The Jordan–Wigner solution of the XY model on an open chain of five sites

Each site has a spin ½ with Pauli matrices X, Y, Z, and a string is a product of these. Enclose the lowest eigenvalue E₀ of
  (a) H = X₁X₂ − X₂X₃ − X₃X₄ + X₄X₅ − 2Y₁Y₂ − 2Y₂Y₃ − 2Y₃Y₄ − 2Y₄Y₅
  (b) H = −3X₁X₂ − X₂X₃ − X₃X₄ − 3X₄X₅ − Y₁Y₂ − 3Y₂Y₃ − 3Y₃Y₄ − Y₄Y₅
  (c) H = X₁X₂ + X₂X₃ + 2X₃X₄ + 2X₄X₅ − 3Y₁Y₂ − 2Y₂Y₃ − Y₃Y₄ − Y₄Y₅
  (d) H = −3X₁X₂ − X₂X₃ − X₃X₄ − 3X₄X₅ − Y₁Y₂ − Y₂Y₃ − Y₃Y₄ − Y₄Y₅

Bounds, including intermediate ones, are rounded outwards (lower ones down, upper ones up). Percentages come from the rounded numbers as printed.

(a) Let aⱼ = Z₁⋯Zⱼ₋₁Xⱼ and bⱼ = Z₁⋯Zⱼ₋₁Yⱼ, which all anticommute and square to 1. Then X₁X₂ = ia₂b₁, X₂X₃ = ia₃b₂, X₃X₄ = ia₄b₃, X₄X₅ = ia₅b₄, Y₁Y₂ = ia₁b₂, Y₂Y₃ = ia₂b₃, Y₃Y₄ = ia₃b₄, Y₄Y₅ = ia₄b₅. So H = Σ Mⱼₖ iaⱼbₖ. Rotating the a's and the b's separately makes M diagonal, so the levels are Σ ±ε over its singular values ε.

Here M = [[0, −2, 0, 0, 0], [1, 0, −2, 0, 0], [0, −1, 0, −2, 0], [0, 0, −1, 0, −2], [0, 0, 0, 1, 0]] and MMᵀ = [[4, 0, 2, 0, 0], [0, 5, 0, 2, 0], [2, 0, 5, 0, −2], [0, 2, 0, 5, 0], [0, 0, −2, 0, 1]], with characteristic polynomial x⁵ − 20x⁴ + 142x³ − 420x² + 441x = x(x − 7)²(x − 3)². Its roots x = ε² give
  ε² = 7, so ε = √7, twice
  ε² = 3, so ε = √3, twice
  ε² = 0, so ε = 0
The lowest level is −√3 − √3 − √7 − √7 = −2√3 − 2√7 ≈ −8.7556.

So E₀ = −2√3 − 2√7 ≈ −8.7556, and a zero mode makes it degenerate. The term-by-term bound, −12, is 37% too low.

(b) Here M = [[0, −1, 0, 0, 0], [−3, 0, −3, 0, 0], [0, −1, 0, −3, 0], [0, 0, −1, 0, −1], [0, 0, 0, −3, 0]] and MMᵀ = [[1, 0, 1, 0, 0], [0, 18, 0, 3, 0], [1, 0, 10, 0, 9], [0, 3, 0, 2, 0], [0, 0, 9, 0, 9]], with characteristic polynomial x⁵ − 40x⁴ + 454x³ − 1080x² + 729x = x(x² − 20x + 27)². Its roots x = ε² give
  ε² = 0, so ε = 0
  ε² = 10 − √73, so 1.206 < ε < 1.207, twice
  ε² = 10 + √73, so 4.306 < ε < 4.307, twice
The lowest level is at least −1.207 − 1.207 − 4.307 − 4.307 = −11.028 and at most −11.024.

So −11.028 ≤ E₀ ≤ −11.024, and a zero mode makes it degenerate. The term-by-term bound, −16, is 45% deeper than this lower bound.

(c) Here M = [[0, −3, 0, 0, 0], [1, 0, −2, 0, 0], [0, 1, 0, −1, 0], [0, 0, 2, 0, −1], [0, 0, 0, 2, 0]] and MMᵀ = [[9, 0, −3, 0, 0], [0, 5, 0, −4, 0], [−3, 0, 2, 0, −2], [0, −4, 0, 5, 0], [0, 0, −2, 0, 4]], with characteristic polynomial x⁵ − 25x⁴ + 208x³ − 625x² + 441x = x(x − 9)(x − 1)(x² − 15x + 49). Its roots x = ε² give
  ε² = 9, so ε = 3
  ε² = 1, so ε = 1
  ε² = 0, so ε = 0
  ε² = 15/2 − √29/2, so 2.192 < ε < 2.193
  ε² = 15/2 + √29/2, so 3.192 < ε < 3.193
The lowest level is at least −1 − 2.193 − 3 − 3.193 = −9.386 and at most −9.384.

So −9.386 ≤ E₀ ≤ −9.384, and a zero mode makes it degenerate. The term-by-term bound, −13, is 39% deeper than this lower bound.

(d) Here M = [[0, −1, 0, 0, 0], [−3, 0, −1, 0, 0], [0, −1, 0, −1, 0], [0, 0, −1, 0, −1], [0, 0, 0, −3, 0]] and MMᵀ = [[1, 0, 1, 0, 0], [0, 10, 0, 1, 0], [1, 0, 2, 0, 3], [0, 1, 0, 2, 0], [0, 0, 3, 0, 9]], with characteristic polynomial x⁵ − 24x⁴ + 182x³ − 456x² + 361x = x(x² − 12x + 19)². Its roots x = ε² give
  ε² = 0, so ε = 0
  ε² = 6 − √17, so 1.369 < ε < 1.37, twice
  ε² = 6 + √17, so 3.181 < ε < 3.182, twice
The lowest level is at least −1.37 − 1.37 − 3.182 − 3.182 = −9.104 and at most −9.100.

So −9.104 ≤ E₀ ≤ −9.100, and a zero mode makes it degenerate. The term-by-term bound, −12, is 32% deeper than this lower bound.